A correlation in the repulsive lattice gas on a three-dimensional net with coordination 4

The infinite net has sites A, B and C in each cell (x,y,z). The bonds are A–B, A–B(0,−1,0), A–C, A–C(0,0,−1), B–C(1,0,0), B–C(1,0,−1) and their translates, where a bare letter means cell 0. Each site holds n = 0 or 1 particles. The Boltzmann weight has a factor (1/2)^(nᵢnⱼ) for each bond and (1/2)^nᵢ for each site. Bound ⟨nᵢnⱼ⟩ on sites A and C, averaged over the lattice's symmetries, in any periodic Gibbs state.

Bounds are rounded outwards (lower ones down, upper ones up), and the gaps between them come from the printed numbers.

Averaging over lattice symmetries keeps a state Gibbs. In a Gibbs state any finite set of free sites has Boltzmann probabilities given its boundary (the Dobrushin–Lanford–Ruelle equations), but the boundary's distribution is unknown. So any quantity's average lies between its least and greatest conditional mean, and terms that average to zero by symmetry may be added to it first. The tables give these conditional means, with one boundary state for each distinct row of means, and in each ⟨X⟩ is the wanted average.

Let site 0 = C be free, with the boundary 1 = A, 2 = A(0,0,1), 3 = B(−1,0,0), 4 = B(−1,0,1). Take X = (n₀n₁ + n₀n₂ + n₀n₃ + n₀n₄)/4.
boundary | odds 0:1 | X
0000 | 2:1 | 0
0001 | 4:1 | 1/20
0011 | 8:1 | 1/18
0111 | 16:1 | 3/68
1111 | 32:1 | 1/33
X is least at 0000, so ⟨X⟩ ≥ 0. X is greatest at 0011, so ⟨X⟩ ≤ 1/18.

Let sites 0 = C(0,0,−1) and 1 = A be free, with the boundary 2 = A(0,0,−1), 3 = B(−1,0,−1), 4 = B(−1,0,0), 5 = B, 6 = B(0,−1,0), 7 = C. Take X = n₀n₁, Y = n₁, V = (n₂ + n₃ + n₄ + n₅ + n₆)/5 and W = n₁n₇. By symmetry ⟨Y⟩ = ⟨V⟩ and ⟨X⟩ = ⟨W⟩.
boundary | odds 00:01:10:11 | X | Y | V | W | X − (2/25)(Y − V) − (1/33)(X − W) | X − (4/109)(Y − V) − (9/89)(X − W)
000000 | 8:4:4:1 | 1/17 | 5/17 | 0 | 0 | 0.034 | 0.042
000001 | 16:4:8:1 | 1/29 | 5/29 | 0 | 5/29 | 0.025 | 0.042104
000010 | 16:4:8:1 | 1/29 | 5/29 | 1/5 | 0 | 0.036 | 0.032
000011 | 32:4:16:1 | 1/53 | 5/53 | 1/5 | 5/53 | 0.030 | 0.030
000110 | 32:4:16:1 | 1/53 | 5/53 | 2/5 | 0 | 0.043 | 0.028
000111 | 64:4:32:1 | 1/101 | 5/101 | 2/5 | 5/101 | 0.039 | 0.027
001000 | 16:8:4:1 | 1/29 | 9/29 | 1/5 | 0 | 0.0246 | 0.027
001001 | 32:8:8:1 | 1/49 | 9/49 | 1/5 | 9/49 | 0.027 | 0.038
001010 | 32:8:8:1 | 1/49 | 9/49 | 2/5 | 0 | 0.037 | 0.026
001011 | 64:8:16:1 | 1/89 | 9/89 | 2/5 | 9/89 | 0.038 | 0.031
001110 | 64:8:16:1 | 1/89 | 9/89 | 3/5 | 0 | 0.051 | 0.028
001111 | 128:8:32:1 | 1/169 | 9/169 | 3/5 | 9/169 | 0.051 | 0.031
011000 | 32:16:4:1 | 1/53 | 17/53 | 2/5 | 0 | 0.025 | 0.020
011001 | 64:16:8:1 | 1/89 | 17/89 | 2/5 | 17/89 | 0.033 | 0.037
011010 | 64:16:8:1 | 1/89 | 17/89 | 3/5 | 0 | 0.044 | 0.025
011011 | 128:16:16:1 | 1/161 | 17/161 | 3/5 | 17/161 | 0.049 | 0.034
011110 | 128:16:16:1 | 1/161 | 17/161 | 4/5 | 0 | 0.062 | 0.031
011111 | 256:16:32:1 | 1/305 | 17/305 | 4/5 | 17/305 | 0.064 | 0.036
111000 | 64:32:4:1 | 1/101 | 33/101 | 3/5 | 0 | 0.031 | 0.019
111001 | 128:32:8:1 | 1/169 | 33/169 | 3/5 | 33/169 | 0.044 | 0.040
111010 | 128:32:8:1 | 1/169 | 33/169 | 4/5 | 0 | 0.054 | 0.028
111011 | 256:32:16:1 | 1/305 | 33/305 | 4/5 | 33/305 | 0.062 | 0.039
111110 | 256:32:16:1 | 1/305 | 33/305 | 1 | 0 | 0.075 | 0.036
111111 | 512:32:32:1 | 1/577 | 33/577 | 1 | 33/577 | 0.079 | 0.042
X − (2/25)(Y − V) − (1/33)(X − W) is least at 001000, so ⟨X⟩ ≥ 0.0246. X − (4/109)(Y − V) − (9/89)(X − W) is greatest at 000001, so ⟨X⟩ ≤ 0.0422.

Let sites 0 = C(0,0,−1), 1 = A and 2 = C be free, with the boundary 3 = A(0,0,−1), 4 = B(−1,0,−1), 5 = B(−1,0,0), 6 = B, 7 = B(0,−1,0), 8 = A(0,0,1), 9 = B(−1,0,1). Take X = (n₀n₁ + n₁n₂)/2, Y = (n₀n₃ + n₀n₄ + n₀n₅ + n₂n₅ + n₂n₈ + n₂n₉)/6, V = n₁ and W = (n₆ + n₇)/2. By symmetry ⟨X⟩ = ⟨Y⟩ and ⟨V⟩ = ⟨W⟩.
boundary | X | Y | V | W | X − (8/17)(X − Y) − (1/52)(V − W) | X − (17/70)(X − Y) − (1/73)(V − W)
0000000 | 5/97 | 0 | 25/97 | 0 | 0.0223 | 0.035
0000001 | 7/165 | 29/990 | 3/11 | 0 | 0.031 | 0.035
0000011 | 11/301 | 29/903 | 85/301 | 0 | 0.029 | 0.032
0000100 | 5/169 | 0 | 25/169 | 1/2 | 0.0224 | 0.027
0000101 | 7/285 | 53/1710 | 3/19 | 1/2 | 0.034 | 0.031
0000111 | 1/47 | 53/1551 | 85/517 | 1/2 | 0.034 | 0.029
0001100 | 5/313 | 0 | 25/313 | 1 | 0.026 | 0.025
0001101 | 1/75 | 0.032 | 3/35 | 1 | 0.040 | 0.030
0001111 | 11/949 | 0.035 | 85/949 | 1 | 0.040 | 0.030
0010000 | 9/281 | 49/843 | 81/281 | 0 | 0.039 | 0.034
0010001 | 13/513 | 0.061 | 17/57 | 0 | 0.036 | 0.030
0010011 | 21/977 | 0.054 | 297/977 | 0 | 0.031 | 0.025
0010100 | 9/481 | 89/1443 | 81/481 | 1/2 | 0.045 | 0.034
0010101 | 13/873 | 0.0647 | 17/97 | 1/2 | 0.045 | 0.031
0010111 | 21/1657 | 0.058 | 0.179 | 1/2 | 0.040 | 0.028
0011100 | 9/881 | 0.063942 | 81/881 | 1 | 0.053 | 0.035703
0011101 | 13/1593 | 0.067 | 17/177 | 1 | 0.053 | 0.035
0011111 | 3/431 | 0.060 | 0.098 | 1 | 0.049 | 0.032
0110001 | 17/937 | 0.063 | 289/937 | 0 | 0.033 | 0.025
0110011 | 5/357 | 0.056 | 11/35 | 0 | 0.028 | 0.020
0110101 | 17/1585 | 0.068 | 0.182 | 1/2 | 0.044 | 0.029
0110111 | 25/3009 | 0.061 | 11/59 | 1/2 | 0.039 | 0.025
0111101 | 17/2881 | 0.071 | 0.100 | 1 | 0.054 | 0.034
0111111 | 25/5457 | 0.063 | 11/107 | 1 | 0.049 | 0.031
1110011 | 33/3401 | 0.0497 | 0.3202 | 0 | 0.0224 | 0.015
1110111 | 33/5713 | 0.0534 | 0.1906 | 1/2 | 0.034 | 0.022
1111111 | 0.003 | 0.056 | 0.105 | 1 | 0.045 | 0.028
X − (8/17)(X − Y) − (1/52)(V − W) is least at 0000000, so ⟨X⟩ ≥ 0.0223. X − (17/70)(X − Y) − (1/73)(V − W) is greatest at 0011100, so ⟨X⟩ ≤ 0.0358.

Using every such identity gives a linear program for the boundary states' probabilities. Each row below adds one set of free sites, which replaces any that it contains. Gaps are relative to |⟨nᵢnⱼ⟩|, which is 0.0321 at the last row's midpoint.
region added | unknowns | ⟨nᵢnⱼ⟩ ≥ | ⟨nᵢnⱼ⟩ ≤ | gap | time
each single site | 16 | 0.007 | 0.044 | 115% | <0.01 s
C(0,0,−1), A | 48 | 0.0292 | 0.0361 | 21% | 0.01 s
B(0,−1,0), A | 72 | 0.0296 | 0.0357 | 19% | 0.02 s
C(0,0,−1), B(−1,0,0), A | 72 | 0.0306 | 0.0347 | 13% | 0.01 s
C(0,0,−1), A, C | 132 | 0.0308 | 0.0344 | 11% | 0.04 s
C(0,0,−1), B(−1,0,0), A, C | 82 | 0.0308 | 0.0344 | 11% | 0.02 s
C(0,0,−1), B(−1,0,0), A, C, A(0,0,1) | 600 | 0.0314 | 0.0327 | 4.0% | 0.7 s
C(0,0,−1), B(−1,0,0), A, C, B(−1,0,1), A(0,0,1) | 600 | 0.0314 | 0.0327 | 4.0% | 1 s
C(0,0,−1), B(−1,0,0), A, C, B(−1,0,1), A(0,0,1), C(0,0,1) | 616 | 0.0315 | 0.0327 | 3.7% | 2 s

In row 6, the range is [0.0056, 0.0464] from one region and its own symmetries alone, [0.0296, 0.0371] with identities between single sites and [0.0308, 0.0344] with those between pairs. The largest shifts, in total variation, that each neighbour alone can cause in a site's distribution sum to as much as 4×2/15 ≈ 0.533, so Dobrushin's criterion proves the Gibbs state unique. With the weight (1/2)^(nᵢnⱼ) changed to w^(nᵢnⱼ), row 6 gives [0.0081, 0.0115] at w = 1/5, [0.0165, 0.0206] at w = 1/3, [0.0500, 0.0523] at w = 2/3 and [0.0700, 0.0711] at w = 4/5.